Weighted clusters for the spin-1/2 Heisenberg model on a four-coordinated hexagonal net, J = (1, 1)

Spins 1/2 sit on an infinite four-coordinated hexagonal net. Its 3D cell has six sites (A1 to A6), and A4(0,0,1) is A4 shifted by (0,0,1) cells. Each cell's twelve bonds form two symmetry classes:
class 1, J₁ = 1: A1–A4, A1–A4(0,0,1), A2–A6, A2–A6(0,0,1), A3–A5, A3–A5(0,0,1) (making chains)
class 2, J₂ = 1: A1–A2, A1–A3, A2–A3, A4–A5(1,1,0), A4–A6(1,0,0), A5–A6(0,−1,0) (making triangles)
H = Σ J Sᵢ·Sⱼ counts each bond once, with ħ = 1. Bound the ground-state energy per site, e.

Bounds are rounded outwards (lower ones down, upper ones up), and a tiny safety margin can shift even round values. Unless stated otherwise, gaps and percentages come from the printed numbers.

Let c₁, c₂ be the means of ⟨S·S⟩ over each class. Then e = c₁ + c₂. Adding angular momenta shows 2c₁ + 2c₂ ≥ −3/2 on a four-arm star (A1, A2, A3, A4, A4(0,0,1)). Multiplying by 0.5 gives e ≥ −0.7500.

Any state bounds e from above. These repeat a unit along the given cell vectors, perhaps with commuting or disjoint gates on top, so that interval arithmetic can evaluate them on the infinite lattice.
optimized unit | repeated by | e ≤
six unentangled spins | (1,0,0) (0,1,0) (0,0,1) | −0.375 + 10⁻⁶
six spins with 12 commuting gates exp(−iθSᶻSᶻ), one a bond, in local axes | (1,0,0) (0,1,0) (0,0,1) | −0.5149
one 15-site and one 9-site cluster | (1,0,0) (0,1,0) (0,0,4) | −0.4964
one 12-site cluster joined by three 4-site gates | (1,0,0) (0,1,1) (0,0,2) | −0.5352

For Anderson's cluster bound, spread one cell's total couplings, 6 for c₁ and 6 for c₂, over the matching terms in a cluster, to make an operator W. Averaged over its symmetry copies, ⟨W⟩ = 6e in the ground state, so e ≥ λ/6 for its lowest eigenvalue λ. The weights can be tuned, and other terms added with weights that cancel over equivalent places, since neither changes that average. These are six of 43 clusters tried with tuned weights, each the best trade-off of bound and simplicity in its size range, except V, picked as a weaker contrast:
I, A1 with its four neighbours: A1, A2, A3, A4, A4(0,0,1)
II, a class-2 triangle with five of its six neighbours: A1, A2, A3, A5, A6, A5(0,0,1), A6(0,0,1), A4(0,0,1)
III, A1 with two of its four neighbours and eight further sites: A1, A4, A4(0,0,1), A1(0,0,1), A1(0,0,−1), A6(1,0,0), A5(1,1,0), A6(1,0,1), A5(1,1,1), A2(1,0,0), A3(1,1,0)
IV, A1 with its four neighbours and eight further sites: A1, A2, A3, A4, A4(0,0,1), A1(0,0,1), A1(0,0,−1), A6(1,0,0), A5(1,1,0), A6(1,0,1), A5(1,1,1), A2(1,0,0), A3(1,1,0)
V, a class-2 bond with its five neighbours and six further sites: A1, A2, A3, A4, A6, A4(0,0,1), A6(0,0,1), A5(0,1,0), A5(1,1,0), A5(0,1,1), A5(1,1,1), A3(0,1,0), A3(1,1,0)
VI, A1 with its four neighbours and ten further sites: A1, A2, A3, A4, A4(0,0,1), A1(0,0,1), A1(0,0,−1), A6(1,0,0), A5(1,1,0), A6(1,0,1), A5(1,1,1), A2(1,0,0), A3(1,1,0), A4(0,0,−1), A4(0,0,2)

The table has certified lower bounds on e, with the number of free weights in brackets. The gap is from a row's best bound to the best trial state's energy, relative to that energy's magnitude, 0.5352.
cluster | sites | bonds by class | equal weights | tuned weights | added pair terms | added four-site terms | gap | seconds
I | 5 | 2+3 | −0.7501 | −0.6380 (1) | none free | none free | 19% | <0.1
II | 8 | 5+3 | −0.6685 | −0.6294 (3) | −0.6286 (10) | −0.6260 (79) | 17% | 0.4
III | 11 | 8+6 | −0.6543 | −0.6149 (3) | −0.6010 (10) | −0.5960 (82) | 11% | 5
IV | 13 | 8+9 | −0.6739 | −0.6080 (5) | −0.5952 (14) | not run | 11% | 2
V | 13 | 8+7 | −0.7910 | −0.6294 (3) | −0.6230 (10) | not run | 16% | 2
VI | 15 | 10+9 | −0.6732 | −0.6037 (6) | −0.5918 (21) | not run | 11% | 15
On VI, tuned weights close 50% of the gap from −0.6732 and added pair terms 8.6%. The 11 sites of III beat the 13 of V by 0.027.

Number the sites of VI from 1 to 15. Each row's terms share its weight evenly.
for | terms | equal weight | mean in a ground state of that W | tuned weight
c₁ | 1–4, 1–5 | 1.2 | −0.447 | 3.5
c₁ | 4–7, 5–6 | 1.2 | −0.325 | 1.8
c₁ | 6–15, 7–14 | 1.2 | −0.622 | 0.32
c₁ | 8–12, 9–13, 10–12, 11–13 | 2.4 | −0.452 | 0.38
c₂ | 1–2, 1–3 | 4/3 | 0.000 | 1.56
c₂ | 2–3 | 2/3 | −0.750 | 0.39
c₂ | 4–8, 4–9, 5–10, 5–11 | 8/3 | −0.077 | 3.18
c₂ | 8–9, 10–11 | 4/3 | −0.433 | 0.87
Equal weights let c₂ be −0.750 on 2–3 but 0.000 on the equivalent 1–2. Tuning gives these two terms the weights 0.39 and 0.78, and both means become −0.195 in a mixture of the tuned W's lowest states. For total Sᶻ = 1/2, 3/2, 5/2, 7/2, 9/2, W's lowest levels are −3.6222, −3.5740, −3.4765, −3.2676, −3.0913, and no other sector goes below the least of them. With these rounded weights, interval Cholesky factorization proves W ≥ −3.6223, so e ≥ −0.6038. The table's −0.6037 comes from a separate certificate, with the weights tuned to seven decimals.

That optimum still tells apart operators that the lattice makes equivalent. Added terms equalize the sets (a), (b) and (c) in turn, each the best of up to four tried, using ten of the 15 further free weights.
set | added terms | mean just before its turn | weight
(a) | S·S on 1–8, 1–9, 1–10, 1–11 | 0.112 | −0.037
(a) | S·S on 2–4, 2–5, 3–4, 3–5 | 0.124 | 0.804
(a) | S·S on 4–12, 4–13, 5–12, 5–13 | 0.107 | −0.77
(a) | S·S on 6–10, 6–11, 7–8, 7–9 | 0.129 | 0.655
(a) | S·S on 8–13, 9–12, 10–13, 11–12 | 0.073 | −0.652
(b) | S·S on 1–6, 1–7 | 0.191 | 0.632
(b) | S·S on 4–5 | 0.187 | 0.092
(b) | S·S on 4–14, 5–15 | 0.170 | −1.214
(b) | S·S on 8–10, 9–11 | 0.219 | 0.49
(c) | S·S on 2–6, 2–7, 3–6, 3–7 | −0.111 | −0.117
(c) | S·S on 4–10, 4–11, 5–8, 5–9 | −0.097 | 0.322
(c) | S·S on 8–11, 9–10 | −0.084 | 0.173
(c) | S·S on 8–14, 9–14, 10–15, 11–15 | −0.148 | −0.378
The eight earlier weights are now 3.884, 1.81, −0.096, 0.402, 1.693, 0.234, 3.546, 0.527. With this rounding, W ≥ −3.5606, so e ≥ −0.5935, a gain of 0.0103. With unrounded weights, the three steps bring 60%, 22% and 18% of the gain. The table's −0.5918 comes from a separate certificate, with all 21 free weights tuned to seven decimals.

The best lower bound is the table's entry for VI with added pair terms, whose certificate isn't printed. So −0.5918 ≤ e ≤ −0.5352, which is 0.1602 to 0.2168 below the unentangled state's −0.375. Diagonalizing 18 sites with periods (1,1,−1) (1,0,1) (0,1,1) gives an uncertified −0.5834.
uncertified mean | optimum of cluster VI | best trial state | difference × coefficient in e
c₁ | −0.4011 | −0.3743 | 0.0268
c₂ | −0.1906 | −0.1609 | 0.0297
The last column adds up to 0.0565, which differs from cluster VI's gap of 0.0566 owing to rounding.

Retuning cluster IV, without added terms, at other values of J₂ gives these bounds, beside its uncertified means:
J₂ | e ≥ | c₁ | c₂
0.25 | −0.4887 | −0.46 | −0.12
0.5 | −0.5223 | −0.45 | −0.15
0.75 | −0.5627 | −0.43 | −0.17
1.25 | −0.6569 | −0.40 | −0.20
1.5 | −0.7086 | −0.39 | −0.21
2 | −0.8176 | −0.37 | −0.22
Used as a trial state at another J₂, the original ground state has energy e + (c₂)(J₂ − 1), which can't be below that row's bound. Since e ≤ −0.5352, J₂ = 2 gives c₂ ≥ (−0.8176 + 0.5352)/1 ≥ −0.283 and J₂ = 0.25 gives c₂ ≤ (−0.4887 + 0.5352)/(−0.75) ≤ −0.062.